Frustration among eleven commuting Pauli strings on five qubits

Each site has a spin ½ with Pauli matrices X, Y, Z, and a string is a product of these. Using the relations among its commuting terms, find the lowest eigenvalue E₀ of
  (a) H = 5Y₁X₂ + 3X₄Z₅ + 2Z₁Z₂X₃ + 4X₁Y₂X₃ + 5Y₁Z₃X₄ + 4Y₁Z₃Z₅ − 4X₂Z₃X₄ + 4X₃Z₄X₅ + 2Z₁Z₂Y₄Y₅ − 5Y₁X₂X₄Z₅ + 4X₂Y₃Z₄Y₅
  (b) H = −5Z₁X₂ + 3Z₄X₅ − 3Y₁Y₂Z₃ − 4X₁Z₂Z₃ + 4Z₁X₃Z₄ − 5Z₁X₃X₅ − 3X₂X₃Z₄ + 2X₂X₃X₅ − 2Z₃Y₄Y₅ − 4Z₃X₄Z₅ + 4Y₁Z₂Y₃Z₄
  (c) H = −X₁X₂ − 2Z₄Z₅ + X₁Z₃Z₄ − 2X₂Z₃Z₄ + X₂Z₃Z₅ + 2X₃Y₄Y₅ + 2Z₁Y₂Y₃Z₅ + 2Y₁Y₂Y₄Y₅ + X₁X₂Z₄Z₅ − Z₁Z₂Y₄Y₅ − X₂Y₃Y₄X₅
  (d) H = −3Z₁Z₂ − 2Z₄X₅ − X₁X₂Z₃ − 2Z₁X₃Z₄ − Z₂X₃Z₄ − 2Z₂X₃X₅ − 3Z₃Y₄Y₅ + Z₃X₄Z₅ + Y₁X₂Y₃Z₄ + X₁X₂X₄Z₅ − 2Z₁Y₃Y₄Z₅

(a) Give each string the sign that H favours: g₁ = −Y₁X₂, g₂ = −X₄Z₅, g₃ = −Z₁Z₂X₃, g₄ = −X₁Y₂X₃, g₅ = −Y₁Z₃X₄, g₆ = −Y₁Z₃Z₅, g₇ = X₂Z₃X₄, g₈ = −X₃Z₄X₅, g₉ = −Z₁Z₂Y₄Y₅, g₁₀ = Y₁X₂X₄Z₅, g₁₁ = −X₂Y₃Z₄Y₅. With the projectors uₖ = (1 − gₖ)/2,
  H = −42 + 10u₁ + 6u₂ + 4u₃ + 8u₄ + 10u₅ + 8u₆ + 8u₇ + 8u₈ + 4u₉ + 10u₁₀ + 8u₁₁.

Where a product is −1, at least one factor is −1. Among the frustrated products are
  g₁g₃g₄ = (X₁Y₂X₃)(−X₁Y₂X₃) = −1, so u₁ + u₃ + u₄ ≥ 1
  g₆g₇g₁₀ = (−Y₁X₂X₄Z₅)(Y₁X₂X₄Z₅) = −1, so u₆ + u₇ + u₁₀ ≥ 1
  g₄g₅g₉g₁₁ = (Z₁Y₂Y₃X₄)(−Z₁Z₂Y₄Y₅)(−X₂Y₃Z₄Y₅) = (X₂Y₃Z₄Y₅)(−X₂Y₃Z₄Y₅) = −1, so u₄ + u₅ + u₉ + u₁₁ ≥ 1
  g₄g₈g₉g₁₀ = (X₁Y₂Z₄X₅)(−Z₁Z₂Y₄Y₅)(Y₁X₂X₄Z₅) = (−Y₁X₂X₄Z₅)(Y₁X₂X₄Z₅) = −1, so u₄ + u₈ + u₉ + u₁₀ ≥ 1
With weights 4, 8, 2 and 2 they add up to 4u₁ + 4u₃ + 8u₄ + 2u₅ + 8u₆ + 8u₇ + 2u₈ + 4u₉ + 10u₁₀ + 2u₁₁ ≥ 16. No coefficient exceeds H's, so E₀ ≥ −42 + 16 = −26.

The strings g₁, g₂, g₃, g₅ and g₈ are independent, so some state has g₁ = g₂ = g₃ = g₅ = g₈ = 1. In it
  g₄ = −g₁g₃ = −1
  g₆ = −g₂g₅ = −1
  g₇ = g₁g₅ = 1
  g₉ = g₂g₃g₈ = 1
  g₁₀ = g₁g₂ = 1
  g₁₁ = g₁g₂g₅g₈ = 1
It pays for g₄ and g₆, and has energy −42 + 8 + 8 = −26. The bounds meet, so E₀ = −26.

(b) Let g₁ = Z₁X₂, g₂ = −Z₄X₅, g₃ = Y₁Y₂Z₃, g₄ = X₁Z₂Z₃, g₅ = −Z₁X₃Z₄, g₆ = Z₁X₃X₅, g₇ = X₂X₃Z₄, g₈ = −X₂X₃X₅, g₉ = Z₃Y₄Y₅, g₁₀ = Z₃X₄Z₅, g₁₁ = −Y₁Z₂Y₃Z₄. Then
  H = −39 + 10u₁ + 6u₂ + 6u₃ + 8u₄ + 8u₅ + 10u₆ + 6u₇ + 4u₈ + 4u₉ + 8u₁₀ + 8u₁₁.

Among the frustrated products are
  g₁g₆g₈ = (X₂X₃X₅)(−X₂X₃X₅) = −1, so u₁ + u₆ + u₈ ≥ 1
  g₂g₉g₁₀ = (−Z₃X₄Z₅)(Z₃X₄Z₅) = −1, so u₂ + u₉ + u₁₀ ≥ 1
  g₃g₇g₁₁ = (Y₁Z₂Y₃Z₄)(−Y₁Z₂Y₃Z₄) = −1, so u₃ + u₇ + u₁₁ ≥ 1
With weights 4, 4 and 6 they add up to 4u₁ + 4u₂ + 6u₃ + 4u₆ + 6u₇ + 4u₈ + 4u₉ + 4u₁₀ + 6u₁₁ ≥ 14, so E₀ ≥ −39 + 14 = −25.

The strings g₁, g₂, g₃, g₅ and g₉ are independent, so some state has g₁ = g₂ = g₃ = g₅ = 1, g₉ = −1. In it
  g₄ = g₁g₃ = 1
  g₆ = g₂g₅ = 1
  g₇ = −g₁g₅ = −1
  g₈ = −g₁g₂g₅ = −1
  g₁₀ = −g₂g₉ = 1
  g₁₁ = g₁g₃g₅ = 1
It pays for g₇, g₈ and g₉, and has energy −39 + 6 + 4 + 4 = −25. The bounds meet, so E₀ = −25.

(c) Let g₁ = X₁X₂, g₂ = Z₄Z₅, g₃ = −X₁Z₃Z₄, g₄ = X₂Z₃Z₄, g₅ = −X₂Z₃Z₅, g₆ = −X₃Y₄Y₅, g₇ = −Z₁Y₂Y₃Z₅, g₈ = −Y₁Y₂Y₄Y₅, g₉ = −X₁X₂Z₄Z₅, g₁₀ = Z₁Z₂Y₄Y₅, g₁₁ = X₂Y₃Y₄X₅. Then
  H = −16 + 2u₁ + 4u₂ + 2u₃ + 4u₄ + 2u₅ + 4u₆ + 4u₇ + 4u₈ + 2u₉ + 2u₁₀ + 2u₁₁.

Among the frustrated products are
  g₁g₂g₉ = (X₁X₂Z₄Z₅)(−X₁X₂Z₄Z₅) = −1, so u₁ + u₂ + u₉ ≥ 1
  g₁g₃g₄ = (−X₂Z₃Z₄)(X₂Z₃Z₄) = −1, so u₁ + u₃ + u₄ ≥ 1
  g₂g₄g₅ = (X₂Z₃Z₅)(−X₂Z₃Z₅) = −1, so u₂ + u₄ + u₅ ≥ 1
  g₇g₁₀g₁₁ = (−X₂Y₃Y₄X₅)(X₂Y₃Y₄X₅) = −1, so u₇ + u₁₀ + u₁₁ ≥ 1
  g₂g₃g₆g₇g₈ = (−X₁Z₃Z₅)(−X₃Y₄Y₅)(−Z₁Y₂Y₃Z₅)(−Y₁Y₂Y₄Y₅) = (X₁Y₃Y₄X₅)(−Z₁Y₂Y₃Z₅)(−Y₁Y₂Y₄Y₅) = (Y₁Y₂Y₄Y₅)(−Y₁Y₂Y₄Y₅) = −1, so u₂ + u₃ + u₆ + u₇ + u₈ ≥ 1
  g₄g₆g₇g₈g₉ = (−X₂Y₃X₄Y₅)(−Z₁Y₂Y₃Z₅)(−Y₁Y₂Y₄Y₅)(−X₁X₂Z₄Z₅) = (−Z₁Z₂X₄X₅)(−Y₁Y₂Y₄Y₅)(−X₁X₂Z₄Z₅) = (X₁X₂Z₄Z₅)(−X₁X₂Z₄Z₅) = −1, so u₄ + u₆ + u₇ + u₈ + u₉ ≥ 1
With weights 1, 1, 2, 2, 1 and 1 they add up to 2u₁ + 4u₂ + 2u₃ + 4u₄ + 2u₅ + 2u₆ + 4u₇ + 2u₈ + 2u₉ + 2u₁₀ + 2u₁₁ ≥ 8, so E₀ ≥ −16 + 8 = −8.

The strings g₁, g₂, g₃, g₆ and g₇ are independent, so some state has g₁ = g₂ = g₆ = g₇ = 1, g₃ = −1. In it
  g₄ = −g₁g₃ = 1
  g₅ = g₁g₂g₃ = −1
  g₈ = −g₂g₃g₆g₇ = 1
  g₉ = −g₁g₂ = −1
  g₁₀ = −g₁g₂g₃g₆g₇ = 1
  g₁₁ = g₁g₂g₃g₆ = −1
It pays for g₃, g₅, g₉ and g₁₁, and has energy −16 + 2 + 2 + 2 + 2 = −8. The bounds meet, so E₀ = −8.

(d) Let g₁ = Z₁Z₂, g₂ = Z₄X₅, g₃ = X₁X₂Z₃, g₄ = Z₁X₃Z₄, g₅ = Z₂X₃Z₄, g₆ = Z₂X₃X₅, g₇ = Z₃Y₄Y₅, g₈ = −Z₃X₄Z₅, g₉ = −Y₁X₂Y₃Z₄, g₁₀ = −X₁X₂X₄Z₅, g₁₁ = Z₁Y₃Y₄Z₅. Then
  H = −19 + 6u₁ + 4u₂ + 2u₃ + 4u₄ + 2u₅ + 4u₆ + 6u₇ + 2u₈ + 2u₉ + 2u₁₀ + 4u₁₁.

Among the frustrated products are
  g₂g₇g₈ = (Z₃X₄Z₅)(−Z₃X₄Z₅) = −1, so u₂ + u₇ + u₈ ≥ 1
  g₃g₄g₉ = (Y₁X₂Y₃Z₄)(−Y₁X₂Y₃Z₄) = −1, so u₃ + u₄ + u₉ ≥ 1
With weights 2 and 2 they add up to 2u₂ + 2u₃ + 2u₄ + 2u₇ + 2u₈ + 2u₉ ≥ 4, so E₀ ≥ −19 + 4 = −15.

The strings g₁, g₂, g₃, g₄ and g₇ are independent, so some state has g₁ = g₂ = g₄ = g₇ = 1, g₃ = −1. In it
  g₅ = g₁g₄ = 1
  g₆ = g₁g₂g₄ = 1
  g₈ = −g₂g₇ = −1
  g₉ = −g₃g₄ = 1
  g₁₀ = −g₂g₃g₇ = 1
  g₁₁ = g₂g₄g₇ = 1
It pays for g₃ and g₈, and has energy −19 + 2 + 2 = −15. The bounds meet, so E₀ = −15.